H₄³⁺ as a chain of two pairs, lowest π state: a lower bound from the local energy, built term by term

An electron moves around these fixed nuclei, with positions (x, y, z) in bohr:
  1: charge 1 at (0, 0, −5.6)
  2: charge 1 at (0, 0, −2.4)
  3: charge 1 at (0, 0, 2.4)
  4: charge 1 at (0, 0, 5.6)
E is the lowest level that is odd in x. In atomic units, without the constant repulsion between the nuclei, H = −∇²/2 + V, where V is the sum over the nuclei of −(charge)/(distance from the nucleus). The lowest such state is χ = x times a positive function, as it has no nodes beyond those that its symmetry forces. Since ∇²χ = 0, ∇²(χf) = χΔf, where Δf = ∇²f + 2∇χ·∇f/χ.
A variational calculation with many Gaussians gives E ≈ −0.6762 (computed). The task is to prove a lower bound without a basis set.

Terms that are alike share a coefficient, and are written as sums:
  Σ is over all the nuclei
  Σ_A is over nuclei 1 and 4
  Σ_B is over nuclei 2 and 3
  Σ_K is over the pairs (1, 2) and (4, 3), 3.2 apart
  Σ_L is over the pair (2, 3), 4.8 apart
Inside a sum, a is the electron's distance from the first nucleus and b from the second. So |∇a| = 1 and Δa = 4/a, and c = ∇a·∇b is the cosine of the angle between the directions to the two nuclei. Also r² = x² + y² + z².

The local energy of φ = χ exp(−S) is
  W = Hφ/φ = V + ΔS/2 − |∇S|²/2.
For any state ψ of this symmetry, integration by parts gives ⟨ψ|H − W|ψ⟩ = ∫|∇ψ − ψ∇φ/φ|²/2 ≥ 0, so E ≥ inf W (Barta's inequality). Here S must be finite inside the region. It may have cusps, but no kink across a surface, which would add a delta function to W. W is concave in the coefficients of S, so optimizing them is a convex problem with one constraint for each configuration, and only a few constraints are active. Adding a multiple of f to S changes W at the rate Δf/2 − ∇S·∇f. It can raise the best bound by at most its coefficient times the sum of these rates, weighted by the active constraints' Lagrange multipliers. Limits are for ε → 0⁺. Where W diverges, the constraint is that its leading coefficient is not negative, and the rates are those of that coefficient. The rates use the printed coefficients. Multipliers and optimized values are only computed. The multipliers add up to 1, apart from those where W diverges, and negligible ones are left out. “Proved” means that W ≥ the bound was verified for all configurations by interval arithmetic on boxes, with 1/r as a coordinate far away, and with each pole bounded through its coefficient. Proved bounds are rounded down, and the gaps and their percentages come from the bounds and E as printed.

Start with S = α Σ_A(a) + β Σ_B(a), a product of orbitals on all the nuclei. W's poles at the nuclei must not be negative, so α ≥ 1/2 and β ≥ 1/2. But far away all the ∇a are parallel, so |∇S|² tends to at least 4, and the best bound is only −2. S needs each cusp only near its own nucleus.

Each new term comes from a scan of simple ones, with additive constants sized from the variational calculation. Every candidate in turn is added, with all the coefficients roughly optimized, and one is picked by how close its bound comes to the computed E, with a penalty for a long formula. The other candidates shown are sampled afterwards, favouring those that gain, but leaving out any that beat it or nearly tie. Pairs of the candidates shown are tried too, though some may be skipped. A pair is kept only if it looks clearly better than those tried that include the term picked and have no tiny coefficient. The search also tries dropping a term that it added earlier, or changing any additive constant in it. These tries are reported only when they are adopted.

Round 1. About 120 candidates are tried for a term γf, including these:
  f = Σ_L(ln(3 + ab)), Δf = Σ_L(4a/(b(3 + ab)) + 4b/(a(3 + ab)) + 2c/(3 + ab) − a²/(3 + ab)² − b²/(3 + ab)² − 2abc/(3 + ab)²).
  f = Σ_K(1/(a² + b²)), Δf = Σ_K(−20/(a² + b²)² + 8a²/(a² + b²)³ + 8b²/(a² + b²)³ + 16abc/(a² + b²)³).
  f = Σ_L((a − b)⁴), Δf = Σ_L(16(a − b)³/a − 16(a − b)³/b + 24(1 − c)(a − b)²).
  f = ln(Σ(exp(−a))), for which, with m for the sum, ∇m = Σ((−exp(−a))∇a), Δm = Σ((1 − 4/a) exp(−a)) and Δf = Δm/m − |∇m|²/m².
  f = ln(0.5 Σ_A(exp(−0.4a)) + Σ_B(exp(−0.4a))).
  f = Σ_B(a²/(10 + a)), Δf = Σ_B(10/(10 + a) − 8a/(10 + a)² + 2a²/(10 + a)³).
  f = Σ_L(ln(30 + (a − b)²)), Δf = Σ_L(8(a − b)/(a(30 + (a − b)²)) − 8(a − b)/(b(30 + (a − b)²)) + 4(1 − c)/(30 + (a − b)²) + 8(a − b)²(c − 1)/(30 + (a − b)²)²).
With all the coefficients optimized again:
  f | best γ | bound
  Σ_L(ln(3 + ab)) | 1.9 | −0.755
  Σ_K(1/(a² + b²)) | no gain (meaning under about 1% of what is left to gain)
  Σ_L((a − b)⁴) | −0.0016 | −1.012
  ln(Σ(exp(−a))) | −0.52 | −0.727
  ln(0.5 Σ_A(exp(−0.4a)) + Σ_B(exp(−0.4a))) | −1.7 | −0.683
  Σ_B(a²/(10 + a)) | −1.1 | −0.719
  Σ_L(ln(30 + (a − b)²)) | −2.2 | −0.924
Keep ln(0.5 Σ_A(exp(−0.4a)) + Σ_B(exp(−0.4a))), so that S = α Σ_A(a) + β Σ_B(a) + γ ln(0.5 Σ_A(exp(−0.4a)) + Σ_B(exp(−0.4a))).
With γ = −1.75, β = −0.014 and α = 0.179, E ≥ −0.6834 is proved, which leaves a gap of 0.0072 to the computed E.
At the optimum, the active constraints are:
  (1) (2.4, 0, 2.6), 2.4 from nucleus 3: multiplier 0.87
  (2) (0, 0, 8.3), 2.7 from nucleus 4: multiplier 0.09
  (3) (0, 0, 0), 2.4 from nuclei 2 and 3: multiplier 0.04

Round 2. About 100 candidates are tried for a term δf, including these:
  f = Σ_K(ln(10 + (a − b)²)), Δf = Σ_K(8(a − b)/(a(10 + (a − b)²)) − 8(a − b)/(b(10 + (a − b)²)) + 4(1 − c)/(10 + (a − b)²) + 8(a − b)²(c − 1)/(10 + (a − b)²)²).
  f = Σ_L((a − b)²/(a + b)²), Δf = Σ_L(8(a − b)/(a(a + b)²) − 8(a − b)/(b(a + b)²) + 4(1 − c)/(a + b)² − 8(a − b)²/(a(a + b)³) − 8(a − b)²/(b(a + b)³) + 12(1 + c)(a − b)²/(a + b)⁴).
  f = ln(Σ(1/(50 + a²))), for which, with m for the sum, ∇m = Σ((−2a/(50 + a²)²)∇a), Δm = Σ(8a²/(50 + a²)³ − 10/(50 + a²)²) and Δf = Δm/m − |∇m|²/m².
  f = Σ_K((a − b)³), Δf = Σ_K(−12a²/b + 48a + 12b²/a − 48b − 12ac + 12bc).
  f = √(10 + r²), Δf = 5/√(10 + r²) − r²/((10 + r²)√(10 + r²)).
  f = Σ_K(ab/(a + b)), Δf = Σ_K(4a/(b(a + b)) + 4b/(a(a + b)) + 2c/(a + b) − 2a(3 + c)/(a + b)² − 2b(3 + c)/(a + b)² + 4ab(1 + c)/(a + b)³).
  f = ln(30 + r²), Δf = 10/(30 + r²) − 4r²/(30 + r²)².
With all the coefficients optimized again:
  f | rates at (1), (2), (3) | weighted sum | best δ | bound
  Σ_K(ln(10 + (a − b)²)) | 0.048, −0.14, −0.30 | 0.017 | 0.023 | −0.6830
  Σ_L((a − b)²/(a + b)²) | 0.020, 0.014, 0.17 | 0.025 | 0.030 | −0.6826
  ln(Σ(1/(50 + a²))) | −0.0097, 0.063, −0.066 | −0.0054 | −1.5 | −0.6791
  Σ_K((a − b)³) | 3.6, 11, −29 | 3.0 | 0.000085 | −0.6831
  √(10 + r²) | 0.060, −0.73, 0.79 | 0.018 | 0.086 | −0.6820
  Σ_K(ab/(a + b)) | 0.0017, −0.66, 0.84 | −0.024 | −0.024 | −0.6829
  ln(30 + r²) | 0.013, −0.14, 0.17 | 0.0055 | 0.21 | −0.6823
Keep ln(Σ(1/(50 + a²))), so that S = α Σ_A(a) + β Σ_B(a) + γ ln(0.5 Σ_A(exp(−0.4a)) + Σ_B(exp(−0.4a))) + δ ln(Σ(1/(50 + a²))).
With δ = −1.5, γ = −1.74, β = −0.03 and α = 0.088, E ≥ −0.6793 is proved, which leaves a gap of 0.0031.
At the optimum, the active constraints are:
  (1) (3.7, 0, 2.2), 3.7 from nucleus 3: multiplier 0.53
  (2) (1.7, 0, 2.7), 1.7 from nucleus 3: multiplier 0.47

Round 3. About 100 candidates are tried for a term ηf, including these:
  f = Σ_L((a − b)⁴).
  f = Σ_L(ln(a² + b²)), Δf = Σ_L(20/(a² + b²) − 4a²/(a² + b²)² − 4b²/(a² + b²)² − 8abc/(a² + b²)²).
  f = Σ_K((a − b)⁴), Δf = Σ_K(16(a − b)³/a − 16(a − b)³/b + 24(1 − c)(a − b)²).
  f = 1/(30 + r²), Δf = 8r²/(30 + r²)³ − 10/(30 + r²)².
One more from the sample is left out, because its weighted sum of rates is unreliable.
With all the coefficients optimized again:
  f | rates at (1), (2) | weighted sum | best η | bound
  Σ_L((a − b)⁴) | 25, −1.4 | 13 | 0.000014 | −0.67896
  Σ_L(ln(a² + b²)) | −0.11, 0.059 | −0.031 | −0.012 | −0.67881
  Σ_K((a − b)⁴) | 11, 12 | 11 | 0.000027 | −0.67884
  1/(30 + r²) | 0.0011, −0.00075 | 0.00023 | 3.8 | −0.67824
Keep 1/(30 + r²), so that S = α Σ_A(a) + β Σ_B(a) + γ ln(0.5 Σ_A(exp(−0.4a)) + Σ_B(exp(−0.4a))) + δ ln(Σ(1/(50 + a²))) + η/(30 + r²).
With η = 4, δ = −1.3, γ = −1.67, β = −0.0044 and α = 0.1002, E ≥ −0.6783 is proved, which leaves a gap of 0.0021.
At the optimum, the active constraints are:
  (1) (1.9, 0, 3), 2.0 from nucleus 3: multiplier 0.465
  (2) (4.2, 0, 2.9), 4.2 from nucleus 3: multiplier 0.43
  (3) (0, 0, 0), 2.4 from nuclei 2 and 3: multiplier 0.1
  (4) (0, 0, 6.1), 0.50 from nucleus 4: multiplier 0.005

Round 4. About 80 candidates are tried for a term ζf, including these:
  f = Σ_K((a − b)³).
  f = Σ_K((a − b)²), Δf = Σ_K(20 − 8a/b − 8b/a − 4c).
  f = ln(3 + r²), Δf = 10/(3 + r²) − 4r²/(3 + r²)².
  f = Σ_L((a − b)²/(a + b)²).
  f = Σ_B(√(30 + a²)), Δf = Σ_B(5/√(30 + a²) − a²/((30 + a²)√(30 + a²))).
  f = Σ_L(1/(a² + b²)), Δf = Σ_L(−20/(a² + b²)² + 8a²/(a² + b²)³ + 8b²/(a² + b²)³ + 16abc/(a² + b²)³).
  f = Σ_A(a²/(10 + a)), Δf = Σ_A(10/(10 + a) − 8a/(10 + a)² + 2a²/(10 + a)³).
With all the coefficients optimized again:
  f | rates at (1), (2), (3), (4) | weighted sum | best ζ | bound
  Σ_K((a − b)³) | 3.9, 2.7, −29, 100 | 0.57 | no gain
  Σ_K((a − b)²) | 1.2, 0.98, −6.1, −23 | 0.25 | 0.00060 | −0.67818
  ln(3 + r²) | −0.0069, −0.16, 1.7, −0.21 | 0.097 | 0.0057 | −0.67797
  Σ_L((a − b)²/(a + b)²) | −0.011, 0.017, 0.17, 0.022 | 0.019 | 0.030 | −0.67775
  Σ_B(√(30 + a²)) | 0.20, −0.42, 0.81, −0.77 | −0.010 | no gain
  Σ_L(1/(a² + b²)) | 0.0018, 0.0030, −0.075, 0.0027 | −0.0054 | −0.090 | −0.67797
  Σ_A(a²/(10 + a)) | 0.160, −0.289, 0.473, −0.239 | −0.0038 | no gain
Keep Σ_L((a − b)²/(a + b)²), so that S = α Σ_A(a) + β Σ_B(a) + γ ln(0.5 Σ_A(exp(−0.4a)) + Σ_B(exp(−0.4a))) + δ ln(Σ(1/(50 + a²))) + η/(30 + r²) + ζ Σ_L((a − b)²/(a + b)²).
With ζ = 0.03, η = 6, δ = −1.29, γ = −1.721, β = −0.0019 and α = 0.0885, E ≥ −0.67779 is proved, which leaves a gap of 0.0016.
At the optimum, the active constraints are:
  (1) (4.1, 0, 3), 4.1 from nucleus 3: multiplier 0.45
  (2) (1.87, 0, 3.47), 2.2 from nucleus 3: multiplier 0.38
  (3) (1, 0, 0), 2.6 from nuclei 2 and 3: multiplier 0.17
  (4) (ε, 0, 2.4), on nucleus 3: εW → 2β − 0.613γ − 1.67ζ − 1 (to three digits), multiplier 0.016

Round 5. About 80 candidates are tried for a term κf, including these:
  f = Σ_K((a − b)²).
  f = Σ_K(1/(3 + ab)), Δf = Σ_K(−4a/(b(3 + ab)²) − 4b/(a(3 + ab)²) − 2c/(3 + ab)² + 2a²/(3 + ab)³ + 2b²/(3 + ab)³ + 4abc/(3 + ab)³).
  f = Σ_K(ln(3 + ab)), Δf = Σ_K(4a/(b(3 + ab)) + 4b/(a(3 + ab)) + 2c/(3 + ab) − a²/(3 + ab)² − b²/(3 + ab)² − 2abc/(3 + ab)²).
  f = Σ_B(1/(3 + a²)), Δf = Σ_B(8a²/(3 + a²)³ − 10/(3 + a²)²).
  f = Σ_K(ln(3 + (a − b)²)), Δf = Σ_K(8(a − b)/(a(3 + (a − b)²)) − 8(a − b)/(b(3 + (a − b)²)) + 4(1 − c)/(3 + (a − b)²) + 8(a − b)²(c − 1)/(3 + (a − b)²)²).
  f = Σ_L(1/(a + b)), Δf = Σ_L(−4/(a(a + b)²) − 4/(b(a + b)²) + 4(1 + c)/(a + b)³).
One more from the sample is left out, because its weighted sum of rates is unreliable.
With all the coefficients optimized again:
  f | rates at (1), (2), (3), (4) | weighted sum | best κ | bound
  Σ_K((a − b)²) | 0.97, 1.6, −4.3, −13 | 0.11 | 0.00024 | −0.67772
  Σ_K(1/(3 + ab)) | 0.011, −0.0019, −0.010, −0.71 | −0.0088 | −0.087 | −0.67745
  Σ_K(ln(3 + ab)) | −0.23, 0.076, 0.40, 2.1 | 0.027 | 0.029 | −0.67744
  Σ_B(1/(3 + a²)) | 0.016, 0.0074, −0.034, 0 | 0.0042 | 0.037 | −0.67761
  Σ_K(ln(3 + (a − b)²)) | 0.18, 0.39, −0.35, −0.97 | 0.15 | 0.0028 | −0.67759
  Σ_L(1/(a + b)) | 0.0083, 0.0035, −0.044, −0.087 | −0.0038 | −0.086 | −0.67760
Keep Σ_K(ln(3 + ab)), so that S = α Σ_A(a) + β Σ_B(a) + γ ln(0.5 Σ_A(exp(−0.4a)) + Σ_B(exp(−0.4a))) + δ ln(Σ(1/(50 + a²))) + η/(30 + r²) + ζ Σ_L((a − b)²/(a + b)²) + κ Σ_K(ln(3 + ab)).
With κ = 0.03, ζ = 0.07, η = 10.7, δ = −1.26, γ = −1.685, β = 0.0106 and α = 0.0842, E ≥ −0.67749 is proved, which leaves a gap of 0.0013.

In all, S = 0.0842 Σ_A(a) + 0.0106 Σ_B(a) − 1.685 ln(0.5 Σ_A(exp(−0.4a)) + Σ_B(exp(−0.4a))) − 1.26 ln(Σ(1/(50 + a²))) + 10.7/(30 + r²) + 0.07 Σ_L((a − b)²/(a + b)²) + 0.03 Σ_K(ln(3 + ab))
gives E ≥ −0.67749. The gap is 0.19% of the binding energy, −E.